Three lower bounds compared for a hindered plane rotor

(a) A plane rotor has H = −d²/dθ² + V with V = −(1/5) cos θ + (1/5) cos 2θ − cos 3θ, on 2π-periodic functions and in units of its rotational constant. E₀ is its lowest energy among states odd in θ. Bound E₀ by a solvable potential, by a factorization and by Temple's inequality.
(b) As in (a), with V = −(1/2) cos θ + (1/5) cos 2θ − cos 3θ.

Bounds are rounded outwards (lower ones down, upper ones up). Gaps, percentages and ratios of misses come from the rounded numbers as printed.

(a) Writing ψ = f(θ) sin θ turns H into −∇² + V on f, where ∇²f = f″ + 2f′ cot θ, with weight sin²θ, and V gains the constant 1. With c = cos θ ∈ [−1, 1] and the constant 1 included, V = −4c³ + 2c²/5 + 14c/5 + 4/5.

Without V, level n is n(n + 2). Since
  V + 1/50 = −4c³ + 2c²/5 + 14c/5 + 41/50 = 4(c + 9/20)²(1 − c) + (1/100)(c + 1) ≥ 0
min–max gives E₀ ≥ −1/50.

For real W(θ), integrating ‖f′ + Wf‖² by parts gives H = A†A + U, with A = d/dθ + W and U = V + div W − W², where div W = W′ + 2W cot θ. As A†A ≥ 0, E₀ ≥ inf U, and a number lies under U if the difference can be written with no negative term. With W = (bc² + a) sin θ, U = b²c⁶ + (2ab − b²)c⁴ + (5b − 4)c³ + (a² − 2ab + 2/5)c² + (3a − 2b + 14/5)c + 4/5 − a², and inf U is largest near a = −0.297 and b = 0.859. For W = (5c²/6 − 1/3) sin θ,
  div W = 25c³/6 − 8c/3 and W² = −25c⁶/36 + 5c⁴/4 − 2c²/3 + 1/9
  U = 25c⁶/36 − 5c⁴/4 + c³/6 + 16c²/15 + 2c/15 + 31/45
  U − 2/3 = (1/5)(c + 1/3)² + (25/36)c²(c² − 3/4)² + c²(c + 1)(3/8 − 5c/24) + 97c²/960 ≥ 0
so E₀ ≥ 2/3 > 0.666.

Let E₁ be the next level in this sector. Without V, level n is n(n + 2). Since
  V + 1/50 = −4c³ + 2c²/5 + 14c/5 + 41/50 = 4(c + 9/20)²(1 − c) + (1/100)(c + 1) ≥ 0
min–max gives E₁ ≥ 3 − 1/50 = 149/50 > 23/8. If E₁ ≥ ρ, then (H − E₀)(H − ρ) ≥ 0, so a state of mean energy η < ρ and variance σ² gives Temple's bounds η − σ²/(ρ − η) ≤ E₀ ≤ η.

For f = 1, (H − 4/5)f = −4c³ + 2c²/5 + 14c/5. Averaging over the normalized measure, ⟨cⁿ⁺²⟩/⟨cⁿ⟩ = (n + 1)/(n + 4) and odd moments vanish, so ⟨c²⟩ = 1/4, ⟨c⁴⟩ = 1/8 and ⟨c⁶⟩ = 5/64. Then
  (f, (H − 4/5)f) = ⟨−4c³ + 2c²/5 + 14c/5⟩ = 1/10
  ‖(H − 4/5)f‖² = ⟨16c⁶ − 16c⁵/5 − 556c⁴/25 + 56c³/25 + 196c²/25⟩ = 5/4 − 139/50 + 49/25 = 43/100
so η = 4/5 + 1/10 = 9/10 and σ² = 43/100 − (1/10)² = 21/50. Thus E₀ ≥ 9/10 − (21/50)/(23/8 − 9/10) = 543/790 > 0.687.

So 0.687 ≤ E₀ ≤ 0.900, a gap of 12% of the height above the bottom of the well (1.85). Numerically (uncertified) E₀ ≈ 0.8306. On the same scale the lower bounds −0.020, 0.666 and 0.687 miss it by 46%, 8.9% and 7.8%, and the upper by 3.8%. Here Temple's inequality comes 0.1646/0.1436 ≈ 1.1 times closer than the factorization.

(b) With c = cos θ ∈ [−1, 1] and the constant 1 included, V = −4c³ + 2c²/5 + 5c/2 + 4/5.

Without V, level n is n(n + 2). Since
  V + 3/10 = −4c³ + 2c²/5 + 5c/2 + 11/10 = (1 − c)[4(c + 9/20)² + 29/100] ≥ 0
min–max gives E₀ ≥ −3/10.

With W = (kc² + bc + a) sin θ, U = k²c⁶ + 2bkc⁵ + (2ak + b² − k²)c⁴ + (2ab − 2bk + 5k − 4)c³ + (a² − 2ak − b² + 4b + 2/5)c² + (−2ab + 3a − 2k + 5/2)c − a² − b + 4/5, and inf U is largest near a = −0.285, b = −0.113 and k = 0.776. For W = (39c²/50 − 11c/100 − 29/100) sin θ,
  div W = 39c³/10 − 11c²/25 − 243c/100 + 11/100 and W² = −1521c⁶/2500 + 429c⁵/2500 + 10487c⁴/10000 − 1177c³/5000 − 1311c²/2500 + 319c/5000 + 841/10000
  U = 1521c⁶/2500 − 429c⁵/2500 − 10487c⁴/10000 + 677c³/5000 + 1211c²/2500 + 31c/5000 + 8259/10000
  U − 103/125 = (961/190000)(c + 19/31)² + (1521/2500)c²(c² − 11c/78 − 5/6)² + c²(1 − c)(117c/2500 + 34/625) + 29c²/11875 ≥ 0
so E₀ ≥ 103/125 = 0.824.

Without V, level n is n(n + 2). Since
  V + 3/10 = −4c³ + 2c²/5 + 5c/2 + 11/10 = (1 − c)[4(c + 9/20)² + 29/100] ≥ 0
min–max gives E₁ ≥ 3 − 3/10 = 27/10.

For f = 1, (H − 4/5)f = −4c³ + 2c²/5 + 5c/2. Averaging over the normalized measure, ⟨cⁿ⁺²⟩/⟨cⁿ⟩ = (n + 1)/(n + 4) and odd moments vanish, so ⟨c²⟩ = 1/4, ⟨c⁴⟩ = 1/8 and ⟨c⁶⟩ = 5/64. Then
  (f, (H − 4/5)f) = ⟨−4c³ + 2c²/5 + 5c/2⟩ = 1/10
  ‖(H − 4/5)f‖² = ⟨16c⁶ − 16c⁵/5 − 496c⁴/25 + 2c³ + 25c²/4⟩ = 5/4 − 62/25 + 25/16 = 133/400
so η = 4/5 + 1/10 = 9/10 and σ² = 133/400 − (1/10)² = 129/400. Thus E₀ ≥ 9/10 − (129/400)/(27/10 − 9/10) = 173/240 > 0.720.

So 0.824 ≤ E₀ ≤ 0.900, a gap of 3.5% of the height above the bottom of the well (2.16). Numerically (uncertified) E₀ ≈ 0.8614. On the same scale the lower bounds −0.300, 0.824 and 0.720 miss it by 54%, 1.7% and 6.5%, and the upper by 1.8%. Here the factorization comes 0.1414/0.0374 ≈ 3.8 times closer than Temple's inequality.